Model of an ion on its carrier and first blue sideband with a Kerr term: lowest level of a sector

A doublet (σz = ±1, σ₊ = σ₋† = |↑⟩⟨↓|) couples to an untruncated oscillator a. In units of a's quantum,
H = a†a + σz + 0.1a†²a² + 0.5(σ₊ + σ₋) + 0.8(a†σ₊ + aσ₋).
Enclose the lowest energy E among the states that H connects to |0,↑⟩ (no quanta).

Bounds, which may include a small safety margin, are rounded outwards (lower ones down, upper ones up). Gaps, misses and percentage errors come from the printed numbers.

aσ₋ annihilates |0,↑⟩, and σ₋ and a†σ₊ alternately generate |0,↑⟩, |0,↓⟩, |1,↑⟩, |1,↓⟩, |2,↑⟩, …. In this chain d(n) = ⟨n|H|n⟩ and β(n) = ⟨n−1|H|n⟩², counting sites from 0.
|j,↑⟩: d(2j) = 0.1j² + 0.9j + 1, β(2j) = 0.64j.
|j,↓⟩: d(2j+1) = 0.1j² + 0.9j − 1, β(2j+1) = 0.25.
Thus d = 1, −1, 2, 0, 3.2, 1.2, 4.6, 2.6, … and β = 0, 0.25, 0.64, 0.25, 1.28, 0.25, 1.92, 0.25, ….

For any weight q > 0, a link can lower the energy by at most qψ(n)² + (β/q)ψ(n−1)², by a completed square. So H ≥ diag R, with R(n) = d(n) − q(n) − β(n+1)/q(n+1) and q(0) = 0. The weights q(2j) = 1.6j and q(2j+1) = 0.2 give
R(2j) = 0.1j² + 0.9j + 1 − 1.6j − 1.25 = 0.1j² − 0.7j − 0.25,
R(2j+1) = 0.1j² + 0.9j − 1 − 0.2 − 0.4 = 0.1j² + 0.9j − 1.6.
So R = −0.25, −1.6, −0.85, −0.6, −1.25, … and E ≥ R(1) = −1.6.

Now keep sites 0 to 5 exact. For the tail, q(2j) = 1.6j and q(2j+1) = 0.8 give
R(2j) = 0.1j² + 0.9j + 1 − 1.6j − 0.3125 = 0.1j² − 0.7j + 0.6875,
R(2j+1) = 0.1j² + 0.9j − 1 − 0.8 − 0.4 = 0.1j² + 0.9j − 2.2.
Beyond site 5, R(n) ≥ R(6) = −0.5125 ≥ x = −1.317, so there the pivots of H − x, eliminated inwards by p(n) = d(n) − x − β(n+1)/p(n+1), are at least q(n). From q(6) = 4.8, rounding down:
p(5): 2.517 − 1.92/4.8 → 2.117
p(4): 4.517 − 0.25/2.117 → 4.398
p(3): 1.317 − 1.28/4.398 → 1.025
p(2): 3.317 − 0.25/1.025 → 3.073
p(1): 0.317 − 0.64/3.073 → 0.108
p(0): 2.317 − 0.25/0.108 → 0.002
All are positive, so E ≥ −1.317. The state ψ = (11, −50, 13, −6, 2) has Σψ² = 2830 and Σdψ² = 121 − 2500 + 338 + 12.8 = −2028.2, and the links subtract 2(550√0.25 + 650√0.64 + 78√0.25 + 12√1.28) ≥ 1695.1, so ⟨H⟩ ≤ (−2028.2 − 1695.1)/2830 ≤ −1.315.

The coupling lowers the level by S = d(1) − E ≈ 0.316. Each row is a separate certificate, whose pivots keep more digits than the worked ones.
last site kept | lower (pivots) | upper (chain cut there) | gap/S | time
1 | −1.51 | −1.11 | 1.3 | 3 ms
2 | −1.321 | −1.302 | 0.060 | 2 ms
3 | −1.3180 | −1.3130 | 0.016 | 3 ms
4 | −1.31644 | −1.31613 | 9.8e-4 | 3 ms
6 | −1.31623766 | −1.31623676 | 2.8e-6 | 2 ms
7 | −1.316236958 | −1.316236937 | 6.6e-8 | 3 ms

The bound −1.6 misses by 90% of S, of which 41% is ⟨R⟩ − R(1) and 59% the dropped squares. Uncertified, ⟨a†a⟩ ≈ 0.0761 and ⟨σz⟩ ≈ −0.796.

Second-order perturbation theory about site 1 gives −1 − 0.25/2 − 0.64/3 ≈ −1.3383, which is too low by 7.0% of S.

With the couplings scaled by λ, new round weights, and the miss and S taken from each row's upper bound:
λ | bound from the least R | E | its miss/S
0.25 | −1.0445 | [−1.0211, −1.0210] | 112%
0.5 | −1.1780 | [−1.0830, −1.0829] | 115%
1.5 | −2.200 | [−1.671, −1.670] | 79%
2 | −3.000 | [−2.124, −2.123] | 78%
3 | −4.78 | [−3.28, −3.27] | 67%